A Delsarte–Yudin test of orthogonal simplices with 6 and 6 vertices as a ground state of 1/r³ on S⁹

N = 12 classical particles lie on the unit sphere in ℝ¹⁰, and r is the chord between two. The energy E sums 1/r³ over all 66 pairs, and E₀ is its minimum. The candidate is the vertices of regular simplices of 6 and 6 points, centred at 0 in mutually orthogonal subspaces.

Bounds are rounded outwards (lower ones down, upper ones up). Unlike other decimals, differences from a bound (also as percentages) use its printed value.

The simplices contain 30 pairs with inner product −1/5, and the other 36 pairs are orthogonal.

With t = x·y = 1 − r²/2, a pair has f(t) = 1/(2 − 2t)^(3/2). The zonal polynomials of S⁹ are P₁ = t, P₂ = (10t² − 1)/9, P₃ = (4t³ − t)/3, … Decimals are calculated from unrounded values, and then rounded.
t | partners n | f | P₂ | P₃
−1/5 | 5 | 0.268957 | −1/15 | 7/125
0 | 6 | 0.353553 | −1/9 | 0
So E/N = ½ Σ n f = 1.73305. The candidate's structure factors S_k = 1 + Σ n P_k are S₁ = 0, S₂ = 0, S₃ = 32/25, so it's a 2-design. Any configuration's S_k are sums of squares, and for h = Σ c_k P_k,
2E/N = 12c₀ − h(1) + Σ n (f − h) + Σ_(k≥1) c_k S_k.
A bound needs h ≤ f and c₁, c₂, … ≥ 0.

Interpolating f at its own −1/5, −1/5, 0, 0 gives Newton coefficients 0.268957, 0.336196, 0.433923, 0.51411, and h = 0.41751 + 0.658858 P₁ + 0.57561 P₂ + 0.385583 P₃. It proves E₀/N ≥ 1.4862, and misses the candidate by (c₃S₃)/2 ≈ 0.247.

In an ideal 2-design, the 11 partners would have Σt = −1, Σt² = 1/5. Radau quadrature puts them at −1 and the root of 25t + 2, with weights 0.13, 10.87. The divided differences of f at −1, −2/25, −2/25 are
order 0: 0.125, 0.315006, 0.315006
order 1: 0.206529, 0.437509
order 2: 0.251065
Newton's products expand as
t + 1 = 1 + P₁
(t + 1)(t + 2/25) = 9/50 + (27/25) P₁ + (9/10) P₂
So h = 0.37672 + 0.477679 P₁ + 0.225959 P₂. The slack f − h = (t + 1)(t + 2/25)² f⁽³⁾(ξ)/6 is nonnegative, like every derivative of f. Hence E₀/N ≥ (12c₀ − h(1))/2 ≈ (12 × 0.37672 − 1.08036)/2, and
1.7201 ≤ E₀/N ≤ 1.7331.

These bounds differ by 0.0130, which is 1.6% of the 0.814 saved over random positions. Of the slack, 54.9% comes from t = −1/5 and 45.1% from t = 0. The candidate is not a ground state: numerical descent reaches a verified E/N ≤ 1.7317, which is below the candidate's E/N by 0.00135, or 10% of the gap. So 1.7201 ≤ E₀/N ≤ 1.7317.

Lower degrees give 1.706 (degree 1, contacts at −0.091).